An off-centre donor in a parabolic well and a perpendicular magnetic field

The confinement has ω_z = 4, and B = 1 lies along z. In effective atomic units and without spin, H = ½(p + A)² + 8(z − 0.5)² − 1/r, with A = (−½y, ½x, 0). Enclose E, the lowest level with L_z = m = −2, in the 3D continuum.

Bounds, including intermediate ones, are rounded outwards (lower ones down, upper ones up). Gaps and percentages come from the printed numbers.

In this sector H = H₀ − 1/r with H₀ = ½p² + 0.125ρ² + 8z² − 8z + 1, where ρ² = x² + y². Its transverse frequency is 0.5. Its spectrum in the sector starts at E₀ = 3·0.5 + 0.5·4 − 1 = 2.5.

Dropping the harmonic terms leaves the Coulomb level n = 3, so E ≥ −1/18 − 1. By the diamagnetic inequality, 0.25(p + A)² − 1/r ≥ −0.5/0.5. The rest of H is at least 1.6642, so E ≥ 0.6642. The tangent 0.125ρ² ≥ 0.927 − 1.71875/ρ² turns |m| = 2 into 0.75 and n into 1.75, so dropping the well in z, E ≥ −0.2363. Giving 0.085p² to the attraction puts its level n = 3 at −(1/18)/0.17. Then H₀ − 0.085p² starts at 3.5·√0.83 − 1 ≥ 2.1886. Together, E ≥ 1.8618. From above, the trial function r² e^(−λr) with nℓ = 3d has ⟨H⟩ = 0.5λ² − (1/3)λ + 1 + 17.5/λ², and λ = 2.5 gives E ≤ 6.0917.

To prove E ≥ ε, show that H − ε has no negative eigenvalue. For a share t of the kinetic energy, write H − ε = [t(p² + λ²)/2 − 1/r] + W. The bracket is diagonal in the Sturmians, which are Coulomb functions with the common exponent λ and ⟨1/r⟩ = 1. Its entries are tλn − 1, with n = radial nodes + ℓ + 1, so only the first few are negative. If W ≥ 0, then W ≥ WP(PWP)⁻¹PW for any projector P (Aronszajn), and with P on a few Sturmians that leaves a finite matrix. For one function φ, with w = ⟨s, Wφ⟩ on each Sturmian s, the determinant changes sign, so that one negative eigenvalue is lifted, if ⟨φ, Wφ⟩ + Σw²/(tλn − 1) < 0. Sturmians left out of a table have w = 0.

Take t = 0.141, λ = 2.2 and ε = 1.9. Then H₀ − 0.0705p² starts at 3.5·√0.859 − 1 ≥ 2.2438. That is at least ε + tλ²/2 = 2.24122, so W ≥ 0. For the single Sturmian φ with nℓ = 3d,
  Wφ = [5.6694/r − 3.32 + 0.125ρ² + 8z² − 8z]φ.
The table has each operator's element between s and φ at λ = 1. By scaling, w is their sum with the weights −3.32/2.2 ≈ −1.5091, 0.125/2.2³ ≈ 0.011739, 8/2.2³ ≈ 0.75131 and −8/2.2² ≈ −1.6529, plus 5.6694 for s = φ.
s (nℓ) | overlap | ρ² | z² | z | w | tλn − 1 | w²/(tλn − 1)
3d | 3 | 36 | 6 | 0 | 6.073 | −0.0694 | −531.4
4d | −√6/2 | −18√6 | −3√6 | 0 | −4.190 | 0.2408 | 72.91
4f | 0 | 0 | 0 | 2√6 | −8.098 | 0.2408 | 272.3
5d | 0 | 36√21/7 | 6√21/7 | 0 | 3.228 | 0.551 | 18.91
5f | 0 | 0 | 0 | −√3 | 2.863 | 0.551 | 14.88
5g | 0 | −30√7/7 | 30√7/7 | 0 | 8.386 | 0.551 | 127.6
6d | 0 | −9√14/7 | −3√14/14 | 0 | −0.6589 | 0.8612 | 0.5041
6g | 0 | 3√70/7 | −3√70/7 | 0 | −2.652 | 0.8612 | 8.167
The last column and ⟨φ, Wφ⟩ = 6.073 add up to −10 < 0. That lifts the bracket's only negative entry, so E ≥ 1.9.

Now P takes all Sturmians with n ≤ N. The upper bound is Rayleigh–Ritz's in the same shells, with its own λ, and both are checked in interval arithmetic.
N | functions | λ | t | lower | upper | gap/binding | seconds, given λ
3 | 1 | 2.1 | 0.15 | 1.89 | 6.1 | 9.1 | 0.01
4 | 3 | 3 | 0.086 | 1.95 | 3.4 | 3.1 | 0.01
5 | 6 | 2.7 | 0.094 | 1.98 | 3.3 | 2.8 | 0.01
7 | 15 | 3 | 0.0772 | 2.014 | 2.47 | 0.98 | 0.02
9 | 28 | 2.5 | 0.0968 | 2.023 | 2.20 | 0.38 | 0.02
12 | 55 | 3 | 0.0745 | 2.0318 | 2.064 | 0.069 | 0.03
16 | 105 | 5 | 0.03262 | 2.03469 | 2.0392 | 0.0097 | 0.09
22 | 210 | 5 | 0.03259 | 2.035120 | 2.03531 | 4.1e-4 | 0.2
30 | 406 | 8 | 0.01377 | 2.035178 | 2.0352076 | 6.4e-5 | 1
38 | 666 | 8 | 0.01376 | 2.03520674 | 2.03520696 | 4.7e-7 | 4
λ and t are only roughly tuned in each row, so a row can do worse than an earlier bound. The binding energy obeys 0.46479304 ≤ E₀ − E ≤ 0.46479326, and relative gaps use its lower end. The earlier lower bounds fall short of the best upper one by 665% (free atom), 295% (diamagnetic inequality), 489% (tangent), 37% (shared kinetic energy) and 29% (one-function projection).

Keeping only the lowest angular momenta, at N = 22 and the same λ, with t searched afresh:
max ℓ | its weight in ψ at N = 38 (uncertified) | lower | upper
2 | 0.5995 | 1.75 | 5.8
3 | 0.1685 | 1.91 | 3.2
4 | 0.0763 | 1.94 | 3.2
5 | 0.0958 | 1.987 | 2.46
6 | 0.0082 | 2.000 | 2.44

The best Ritz function's moments (uncertified), with the first trial's in brackets, are ⟨1/r⟩ ≈ 0.483 (0.833), ⟨ρ²⟩ ≈ 5.20 (1.92), ⟨z²⟩ ≈ 0.370 (0.320) and ⟨z⟩ ≈ 0.496 (0).

Varying the offset, which leaves E₀ the same:
offset | binding at least | at most
0.05 | 0.48261 | 0.48264
0.3 | 0.47599 | 0.47602
0.5 | 0.46479 | 0.46480
0.65 | 0.45382 | 0.45386

The sector's lowest level of H + gz is concave in g, and its slope is the mean ⟨z⟩. So the chords between lower bounds at ±g and E ≤ 2.03520696 enclose that mean.
g | lower at g | lower at −g | mean ≥ | ≤
2 | 2.90266731 | 0.91922365 | 0.43 | 0.56
0.2 | 2.13313025 | 1.93479800 | 0.489 | 0.503
0.02 | 2.04511093 | 2.02527770 | 0.4951 | 0.4965